Interstitial ordering on the simple cubic lattice, with a hard core, V₂, V₄ and V₅

The infinite simple cubic lattice consists of the integer points (x, y, z), with metric R² = x² + y² + z². Each site has an occupation n = 0 or 1, and H = Σ V nᵢnⱼ, counting each pair once, with couplings labelled by symmetry class. No two particles may form a pair of class 1. The particles model guest atoms in the large cages of a perovskite framework, ignoring any lower symmetry of the host.

class | R² | example | pairs per site
1 | 1 | (0,0,0) to (1,0,0) | 3
2 | 2 | (0,0,0) to (1,1,0) | 6
4 | 4 | (0,0,0) to (2,0,0) | 3
5 | 5 | (0,0,0) to (2,1,0) | 12

Bound the least energy per site E₀ at each filling θ from 0 to close packing, for (V₂, V₄, V₅) = (20, 15, −8), (20, −9, −19), (1, 1, 1) and (12, 4, 1).

With spatial averages θ = ⟨n⟩ and P = ⟨nᵢnⱼ⟩, the energy per site is E = 6V₂P₂ + 3V₄P₄ + 12V₅P₅. An inequality that holds in every state of a small cluster can be averaged over all the cluster's symmetry images. That makes it a linear constraint on these moments in any configuration, periodic or not. Below, a, b, c, … are the values on a cluster's sites, in order, and brackets give the classes of their pairs. Coexisting domains of two structures attain the chord between their points (θ, E). Kanamori's method proves a chord to be E₀ by writing E minus the chord as a sum of nonnegative terms.

For (20, 15, −8), E = 120P₂ + 45P₄ − 96P₅. A search of periodic cells suggests these structures, with moments (θ, P₂, P₄, P₅):
I: the empty lattice; (0, 0, 0, 0); E = 0
II: particles only where 3x + y + 2z ≡ 0 mod 7 (7-site cell); (1/7, 0, 0, 1/28); E = −24/7
III: particles only at (0,0,0), (2,1,0), (1,2,0), (1,0,1), (3,1,1), (0,2,1), (1,1,2), (0,1,3), with periods (2,2,2), (2,−2,2), (−2,2,2) (32-site cell); (1/4, 1/16, 0, 1/8); E = −9/2
IV: particles only where x + y − z ≡ 0 mod 3 (3-site cell); (1/3, 1/6, 0, 1/6); E = 4
V: particles only where x + y + z ≡ 0 mod 2 (2-site cell); (1/2, 1/2, 1/2, 0); E = 165/2

On the 6-site cluster a (0,−1,0), b (−1,0,0), c (0,0,0), d (1,0,0), e (0,1,0), f (0,0,2) [ac, bc, cd, ce excluded; ab, ad, be, de in class 2; ae, bd, cf in 4; af, bf, df, ef in 5], the integer N = a+b+c+d+e−f has ⟨N⟩ = 4θ and ⟨N²⟩ = 6θ + 8P₂ + 2P₄ − 8P₅, so N(N−1) ≥ 0 gives L₁ = θ + 4P₂ + P₄ − 4P₅ ≥ 0.
Chord I–II is exact, as E + 24θ = 24L₁ + 24P₂ + 21P₄ ≥ 0.
On the centred octahedron a (0,0,−1), b (0,−1,0), c (−1,0,0), d (0,0,0), e (1,0,0), f (0,1,0), g (0,0,1) [ad, bd, cd, de, df, dg excluded; ab, ac, ae, af, bc, be, bg, cf, cg, ef, eg, fg in 2; ag, bf, ce in 4], N = a+b+c+d+e+f+g has ⟨N⟩ = 7θ and ⟨N²⟩ = 7θ + 24P₂ + 6P₄, so (N−1)(N−2) ≥ 0 gives L₂ = 1 − 7θ + 12P₂ + 3P₄ ≥ 0.
Chord II–III is exact, as E − (−10θ − 2) = 24L₁ + 2L₂ + 15P₄ ≥ 0.
On the centred square a (0,−1,0), b (−1,0,0), c (0,0,0), d (1,0,0), e (0,1,0) [ac, bc, cd, ce excluded; ab, ad, be, de in 2; ae, bd in 4], N = a+b+c+d+e has ⟨N⟩ = 5θ and ⟨N²⟩ = 5θ + 8P₂ + 4P₄, so (N−1)(N−2) ≥ 0 gives L₃ = 1 − 5θ + 4P₂ + 2P₄ ≥ 0.
On the sites of L₁, N = a+b+2c+d+e−f has ⟨N⟩ = 5θ and ⟨N²⟩ = 9θ + 8P₂ − 8P₅, so (N−1)(N−2) ≥ 0 gives L₄ = 1 − 3θ + 4P₂ − 4P₅ ≥ 0.
Chord III–IV is exact, as E − (102θ − 30) = 6L₃ + 24L₄ + 33P₄ ≥ 0.
On (0,0,0), (1,0,0), (2,1,0) [ab excluded; bc in 2; ac in 5], (a+b−c)(a+b−c−1) ≥ 0 gives L₅ = θ − P₂ − P₅ ≥ 0.
On (0,0,0), (1,0,0), (2,0,0) [ab, bc excluded; ac in 4], (a+b+c−1)(a+b+c−2) ≥ 0 gives L₆ = 1 − 3θ + P₄ ≥ 0.
On the square a (0,0,0), b (1,0,0), c (0,1,0), d (1,1,0) [ab, ac, bd, cd excluded; ad, bc in 2], N = a+b+c+d has ⟨N⟩ = 4θ and ⟨N²⟩ = 4θ + 4P₂, so (N−1)(N−2) ≥ 0 gives L₇ = 1 − 4θ + 2P₂ ≥ 0.
Chord IV–V is exact, as E − (471θ − 153) = 96L₅ + 45L₆ + 108L₇ ≥ 0.
Also 1/2 − θ = L₅ + (1/2)L₇ + P₅, so V is close-packed.

So at chemical potential μ the ground state has θ = 1/7 for −24 < μ < −10, θ = 1/4 for −10 < μ < 102 and θ = 1/3 for 102 < μ < 471. A linear program at fixed θ also bounds E₀, starting from the range that the one-site moment leaves each term alone (Fréchet's inequalities). The table gives its bound at the θ of II, III, IV and V as larger clusters are admitted, and the worst gap there, relative to |E| = 165/2 of V.

θ | 1/7 | 1/4 | 1/3 | 1/2 | gap
each term alone (Fréchet) | −96/7 | −24 | −32 | −48 | 158%
plus L on ≤ 3 sites | −96/7 | −24 | −32 | −51/2 | 131%
plus L on ≤ 4 sites | −96/7 | −24 | 4 | 165/2 | 24%
plus L on ≤ 5 sites | −96/7 | −147/8 | 4 | 165/2 | 17%
plus L on ≤ 6 sites | −24/7 | −9/2 | 4 | 165/2 | 0
plus L on ≤ 7 sites | −24/7 | −9/2 | 4 | 165/2 | 0

For (20, −9, −19), E = 120P₂ − 27P₄ − 228P₅. The candidates are:
I: θ = 0, E = 0
VI: particles only at (0,0,0), with periods (2,0,0), (1,2,0), (1,0,2) (8-site cell); (1/8, 0, 1/24, 1/24); E = −85/8
III: θ = 1/4, E = −21
IV: θ = 1/3, E = −18
V: θ = 1/2, E = 93/2

On a (0,−1,0), b (−1,0,0), c (0,0,0), d (1,0,0), e (0,1,0), f (0,0,2), add these lines, whose means follow the arrows:
  3f → 3θ
  ab + ad + be + de → 4P₂
  ae + bd − 3cf → −P₄
  −2(af + bf + df + ef) → −8P₅
Over 34 allowed states the least sum is 0, so L₈ = 3θ + 4P₂ − P₄ − 8P₅ ≥ 0.
Chord I–VI is exact, as E + 85θ = L₁ + 28L₈ + 4P₂ ≥ 0.
On a (1,0,−1), b (1,−1,0), c (0,0,0), d (1,0,0), e (2,0,0), f (0,1,0), g (1,1,0), k (2,1,0), l (0,0,1), m (1,0,1), o (2,0,1), p (0,1,1), r (1,1,1), add:
  6e + 5(k + o) − (c + d + f + g + l + m + p + r) → 8θ
  7(cp + fl) + 4(ab + ac + bc + ko) + cg + cm + df + dl + dr + fr + gm + gp + lr + mp − 4(dk + do) → 32P₂
  −(fk + lo) − 6ce → −8P₄
  −4(ao + bk) − 5(ck + co + kp + op) − 6(ef + el) → −40P₅
  5dp + cr + fm + gl − 4(ak + bo) → 0, in a further class 3, with R² = 3
  4(ap + bp) − (fo + kl) − 6ep → 0, in a further class 6, with R² = 6
Over 428 allowed states the least sum is −1, so L₉ = 1 + 8θ + 32P₂ − 8P₄ − 40P₅ ≥ 0.
Chord VI–III is exact, as E − (−83θ − 1/4) = (3/2)L₁ + (53/2)L₈ + (1/4)L₉ ≥ 0.
On a (1,1,−2), b (0,0,0), c (1,0,0), d (2,0,0), e (0,1,0), f (1,1,0), g (2,1,0), k (0,2,0), l (1,2,0), m (2,2,0), o (1,1,2), add:
  2(a + o) + b + d + k + m → 8θ
  ce + cg + el + gl − (bf + df + fk + fm) → 0, in class 2
  −2(af + fo) → −4P₄
  −(ac + ae + ag + al + bg + bl + ck + cm + co + de + dl + em + eo + gk + go + lo) → −16P₅
Over 252 allowed states the least sum is 0, so L₁₀ = 2θ − P₄ − 4P₅ ≥ 0.
Chord III–IV is exact, as E − (36θ − 30) = 30L₄ + 27L₁₀ ≥ 0.
On a (0,−1,0), b (0,0,0), c (1,0,0), d (2,0,0), e (0,1,0), f (1,1,0) [ab, bc, be, cd, cf, ef excluded; ac in 2; bd in 4; ad, af, de in 5], L₁₁ = ⟨ad(1−e)(1−f) + a(1−c)(1−d)(1−f) + d(1−a)(1−b)(1−e)⟩ = 2θ − P₂ − P₄ − 3P₅ ≥ 0.
Chord IV–V is exact, as E − (387θ − 147) = 147L₅ + 147L₇ + 27L₁₁ ≥ 0.
So θ = 1/8 for −85 < μ < −83, θ = 1/4 for −83 < μ < 36 and θ = 1/3 for 36 < μ < 387. At θ = 1/2 the linear program's bound, with Fréchet's inequalities always kept, drops from 93/2 to −69/8 without L₇. No other single L matters there.

For (1, 1, 1), E = 6P₂ + 3P₄ + 12P₅. The candidates are:
I: θ = 0, E = 0
VII: particles only at (0,0,0), (1,1,3), with periods (2,2,0), (2,0,2), (0,2,2) (16-site cell); (1/8, 0, 0, 0); E = 0
VIII: particles only at (0,0,0), with periods (1,1,1), (1,−1,1), (−1,1,1) (4-site cell); (1/4, 0, 1/4, 0); E = 3/4
IX: particles only where 3x + 5y − z ≡ 0, 2, 4, 8 mod 12 (12-site cell); (1/3, 5/24, 1/6, 0); E = 7/4
X: particles only where 3x + 5y − z ≡ 0, 2, 4, 6, 8 mod 12 (12-site cell); (5/12, 1/3, 1/3, 0); E = 3
V: θ = 1/2, E = 9/2

Chord I–VII is exact, as E = 6P₂ + 3P₄ + 12P₅ ≥ 0.
On a (0,−1,0), b (1,−1,0), c (−1,0,0), d (0,0,0), e (1,0,0), f (2,0,0), g (−1,1,0), k (0,1,0), l (1,1,0), m (2,1,0), o (0,2,0), p (1,2,0), add:
  −(a + b + c + f + g + m + o + p) − 2(d + e + k + l) → −16θ
  2(dl + ek) + ac + ae + bd + bf + ck + dg + em + fl + go + kp + lo + mp → 16P₂
  ak + bl + ce + df + do + ep + gl + km → 8P₄
  af + ag + al + bc + bk + bm + cl + co + dm + dp + eg + eo + fk + fp + gp + mo → 16P₅
Over 257 allowed states the least sum is −2, so L₁₂ = 1 − 8θ + 8P₂ + 4P₄ + 8P₅ ≥ 0.
Chord VII–VIII is exact, as E − (6θ − 3/4) = (3/4)L₁₂ + 6P₅ ≥ 0.
On a (0,−1,0), b (1,−1,0), c (−1,0,0), d (0,0,0), e (1,0,0), f (2,0,0), g (3,0,0), k (0,1,0), l (1,1,0), add:
  −2(a + b + c + d + e + f + k + l) → −16θ
  ac + ae + bd + bf + ck + dl + ek + fl → 8P₂
  ak + bl + ce + df → 4P₄
  af + al + bc + bg + bk + cl + fk + gl → 8P₅
  cf − dg → 0, in a further class 8′, with R² = 9
Over 82 allowed states the least sum is −3, so L₁₃ = 3 − 16θ + 8P₂ + 4P₄ + 8P₅ ≥ 0.
Chord VIII–IX is exact, as E − (12θ − 9/4) = (3/4)L₁₃ + 6P₅ ≥ 0.
On a (−1,0,0), b (0,0,0), c (1,0,0), d (0,2,0) [ab, bc excluded; ac, bd in 4; ad, cd in 5], N = a+b+c+d has ⟨N⟩ = 4θ and ⟨N²⟩ = 4θ + 4P₄ + 4P₅, so (N−1)(N−2) ≥ 0 gives L₁₄ = 1 − 4θ + 2P₄ + 2P₅ ≥ 0.
On a cluster of 16 sites, optimized weights (not listed), checked on all 1,516 allowed states, give L₁₅ = 33 − 156θ + 72P₂ + 24P₄ + 62P₅ ≥ 0.
Chord IX–X is exact, as E − (15θ − 13/4) = (1/2)L₁₄ + (1/12)L₁₅ + (35/6)P₅ ≥ 0.
Chord X–V is exact, as E − (18θ − 9/2) = 3L₇ + (3/2)L₁₄ + 9P₅ ≥ 0.
So θ = 1/8 for 0 < μ < 6, θ = 1/4 for 6 < μ < 12, θ = 1/3 for 12 < μ < 15 and θ = 5/12 for 15 < μ < 18. At θ = 1/2 the linear program's bound drops from 9/2 to 17/4 without L₇. No other single L matters there.

For (12, 4, 1), E = 72P₂ + 12P₄ + 12P₅. The candidates are:
I: θ = 0, E = 0
VII: θ = 1/8, E = 0
XI: particles only where 2x + 3y − z ≡ 0 mod 6 (6-site cell); (1/6, 0, 1/18, 1/72); E = 5/6
VIII: θ = 1/4, E = 3
IV: θ = 1/3, E = 14
V: θ = 1/2, E = 42

Chord I–VII is exact, as E = 72P₂ + 12P₄ + 12P₅ ≥ 0.
On a (0,0,−1), b (1,0,−1), c (2,0,−1), d (1,1,−1), e (0,−1,0), f (2,−1,0), g (0,0,0), k (1,0,0), l (2,0,0), m (0,1,0), o (1,1,0), p (2,1,0), r (1,2,0), s (0,0,1), t (1,0,1), u (2,0,1), v (1,1,1), add:
  2(e + f) − (a + b + c + g + l + m + p + s + t + u) − 2(d + k + o + r + v) → −16θ
  2(bo + dk + dr + kv + ot + rv) + ad + ak + am + bg + bl + cd + ck + cp + dm + dp + go + gt + km + kp + ks + ku + lo + lt + mr + ms + mv + pr + pu + pv + sv + uv − (ek + fk) → 36P₂
  3bt + 2(dv + kr) + as + cu + ef + em + fp + mp → 13P₄
  2(bv + dt) + at + br + bs + bu + ct + gr + lr + rt − (el + eo + fg + fo) → 8P₅
  ao + co + dg + dl + gv + lv + os + ou − 2(be + bf + et + ft) → 0, in class 3
  ar + av + cr + cv + ds + du + rs + ru − (af + ce + de + df + eu + ev + fs + fv) → 0, in class 6
Over 5,198 allowed states the least sum is −2, so L₁₆ = 2 − 16θ + 36P₂ + 13P₄ + 8P₅ ≥ 0.
On a cluster of 20 sites, optimized weights (not listed), checked on all 8,081 allowed states, give L₁₇ = 33 − 240θ + 970P₂ + 116P₄ + 40P₅ ≥ 0.
Chord VII–XI is not proved: E − (20θ − 221/86) = (83/86)L₁₂ + (18/43)L₁₆ + (1/43)L₁₇ + (1146/43)P₂ ≥ 0 falls 3/43 short, at moments (13/86, 0, 1/43, 5/344) for which no structure was found.
Chord XI–VIII is exact, as E − (26θ − 7/2) = 2L₂ + (3/2)L₁₂ + 36P₂ ≥ 0.
On a (0,0,0), b (1,0,0), c (2,0,0), d (0,1,0), e (1,1,0) [ab, ad, bc, be, de excluded; ae, bd, ce in 2; ac in 4; cd in 5], N = a+b+c+d+e has ⟨N⟩ = 5θ and ⟨N²⟩ = 5θ + 6P₂ + 2P₄ + 2P₅, so (N−1)(N−2) ≥ 0 gives L₁₈ = 1 − 5θ + 3P₂ + P₄ + P₅ ≥ 0.
Chord VIII–IV is exact, as E − (132θ − 30) = 18L₇ + 12L₁₈ ≥ 0.
Chord IV–V is exact, as E − (168θ − 42) = 36L₇ + 6L₁₄ ≥ 0.
So θ = 1/4 for 26 < μ < 132 and θ = 1/3 for 132 < μ < 168. This leaves out the structures next to an unproved chord. At θ = 1/2 the linear program's bound drops from 42 to 2928/77 without L₇. No other single L matters there.

The searches whose results were kept took 2 s.